The best shape of cluster for the Hubbard model on the square lattice at n = 1

Spin-½ electrons move on an infinite two-dimensional lattice. The bond vectors, in the lattice basis, are (1,0), (0,1). Each site has four bonds.

  H = −Σ_bonds t T_ij + Σ_sites (U/2) q_i²,

with T_ij = Σ_σ (c†_iσ c_jσ + h.c.) and q_i = n_i − 1. Here t = 1 and U = 6. There is n = 1 electron per site, and e is the ground-state energy per site.

Which of these clusters of six sites gives the highest lower bound on e? Sites are named by position, so 10 is the site at (1,0).
  (a) 00 01 02 10 12 20
  (b) 00 01 02 11 20 21
  (c) 02 10 11 12 13 21
  (d) 02 10 11 12 13 22
  (e) 01 02 10 11 21 22
  (f) 00 01 02 10 11 20
  (g) 00 01 02 10 11 21
  (h) 01 02 10 11 12 21
  (i) 00 01 02 10 11 12

Bounds are rounded outwards (lower ones down, upper ones up). Gaps come from the printed numbers.

Averaging a ground state over the lattice's symmetries keeps its energy and gives equivalent terms equal means. So if a cluster operator h has the same total coefficient, for each type of term, as one cell of H, then e = ⟨h⟩, which is at least the lowest level λ of h over all sectors of particle number and Sᶻ. Particle–hole symmetry makes a chemical potential unnecessary. A cluster's means refer to the lowest state of h, or to a mixture if there are several. A cell has two bonds, so with the sites numbered as listed, equal weights are:
cluster | bonds | shape | weight of a bond | of a site
(a) | 12 14 23 35 46 | path | 2/5 | 1/6
(b) | 12 23 24 46 56 | tree | 2/5 | 1/6
(c) | 14 23 34 36 45 | tree | 2/5 | 1/6
(d) | 14 23 34 45 46 | tree | 2/5 | 1/6
(e) | 12 14 34 45 56 | tree | 2/5 | 1/6
(f) | 12 14 23 25 45 46 | 4-ring, two dangling sites | 1/3 | 1/6
(g) | 12 14 23 25 45 56 | 4-ring, two dangling sites | 1/3 | 1/6
(h) | 12 14 25 34 45 46 | 4-ring, two dangling sites | 1/3 | 1/6
(i) | 12 14 23 25 36 45 56 | two 4-rings | 2/7 | 1/6

Upper bounds come from trial states. Uncorrelated sites, filled at random so as to minimize just the on-site terms, have energy 0. A Hartree–Fock state in a doubled cell (local spins up to 0.41, hardly any net spin) gives e ≤ −0.5926. Separate strips holding 7/8 of the bonds, in matrix-product states of bond dimension 120, give e ≤ −0.5829. A gap is the distance from a lower bound to −0.5926, relative to the energy 0.5926 gained over the uncorrelated sites.

N lists the particle numbers in one optimal mixture, with uncertified probabilities.
cluster | equal weights | optimized weights | gap | N | seconds
(a) | −1.6409 | −1.4780 | 149% | 6 | 0.3
(b) | −1.4841 | −1.2367 | 109% | 5 (0.06), 6 (0.88), 7 (0.06) | 0.5
(c) | −1.4516 | −1.1918 | 101% | 6 | 0.2
(d) | −1.4199 | −0.9966 | 68% | 5 (0.07), 6 (0.86), 7 (0.07) | 0.6
(e) | −1.6228 | −1.2292 | 107% | 5 (0.12), 6 (0.76), 7 (0.12) | 0.4
(f) | −1.2197 | −1.0385 | 75% | 5 (0.006), 6 (0.988), 7 (0.006) | 0.2
(g) | −1.3146 | −1.0540 | 78% | 6 | 0.4
(h) | −1.1897 | −0.9799 | 65% | 6 | 0.4
(i) | −1.1222 | −1.0349 | 75% | 6 | 0.3

Cluster (h) is best after optimization, while with equal weights (i) is best. More bonds do not settle it: (i) has 7, against 6 in (h). Reweighting helps (d) most, by 0.4233.

The weights of (a) round to
  h = −0.67 T_12 − (T_14 + T_23)/2 − 0.33(T_35 + T_46)/2 + 1.93(q_1² + q_2²)/2 + (q_3² + q_4²)/2 + 0.07(q_5² + q_6²)/2.
With 0, 1, 2, … electrons the lowest levels are about 3.00, 1.17, −0.19, −0.86, −1.34, −1.42, −1.478, −1.42, −1.34, −0.86, −0.19, 1.17, 3.00. The proved minimum gives e ≥ −1.4780.

The weights of (d) round to
  h = −1.45(T_14 + T_45 + T_46)/3 − 0.02 T_23 − 0.53 T_34 + 0.04(q_1² + q_5² + q_6²)/3 − 0.01 q_2² + 0.17 q_3² + 2.8 q_4².
The levels are about 3.00, −0.12, −0.89, −0.978, −0.988, −0.998, −0.997, −0.998, −0.988, −0.978, −0.89, −0.12, 3.00. The proved minimum gives e ≥ −0.9985. A separate certificate, not shown, has less rounded coefficients, and its own minimum over all particle numbers gives −0.9966.

For (h), h is the sum over rows of the coefficient times the average of the operators.
operators | equal share | mean at equal shares (uncertified) | optimized coefficient, rounded
T_ij, total −2:
  T_12, T_25 | 1/3 | 1.05 | −0.25
  T_14, T_45 | 1/3 | 0.62 | −1.01
  T_34, T_46 | 1/3 | 1.06 | −0.74
q_i², total 3:
  q_1², q_5² | 1/3 | 0.19 | 0.44
  q_2² | 1/6 | 0.25 | 0.21
  q_3², q_6² | 1/3 | 0.15 | 0.08
  q_4² | 1/6 | 0.32 | 2.27
The levels are about 3.00, 0.41, −0.43, −0.68, −0.84, −0.954, −0.980, −0.954, −0.84, −0.68, −0.43, 0.41, 3.00. The proved minimum gives e ≥ −0.9799. Equal weights let ⟨T_34⟩ exceed ⟨T_14⟩ by 0.44, and the optimum brings both to about 0.82.

The gap 0.3873 of (h) splits among the terms of H by the difference of their uncertified means:
term | coefficient per site | mean in the bound | in the best trial state | part of the gap
T_ij | −2 | 0.8186 | 0.5326 | 0.572
q_i² | 3 | 0.2191 | 0.1576 | −0.185

Two shapes can share H, each adding its own λ. Pairing (h) with (a), (b), (c), (d), (e), (f), (g) or (i) gains nothing at this precision.

Result: −0.9799 ≤ e ≤ −0.5926, a gap of 65%. The lower bound comes from cluster (h), as worked above.

With U tripled, the optimized bounds become (a) −0.6130, (b) −0.4694, (c) −0.4350, (d) −0.3553, (e) −0.4594, (f) −0.4178, (g) −0.4174, (h) −0.3471 and (i) −0.4109, so the lead is unchanged.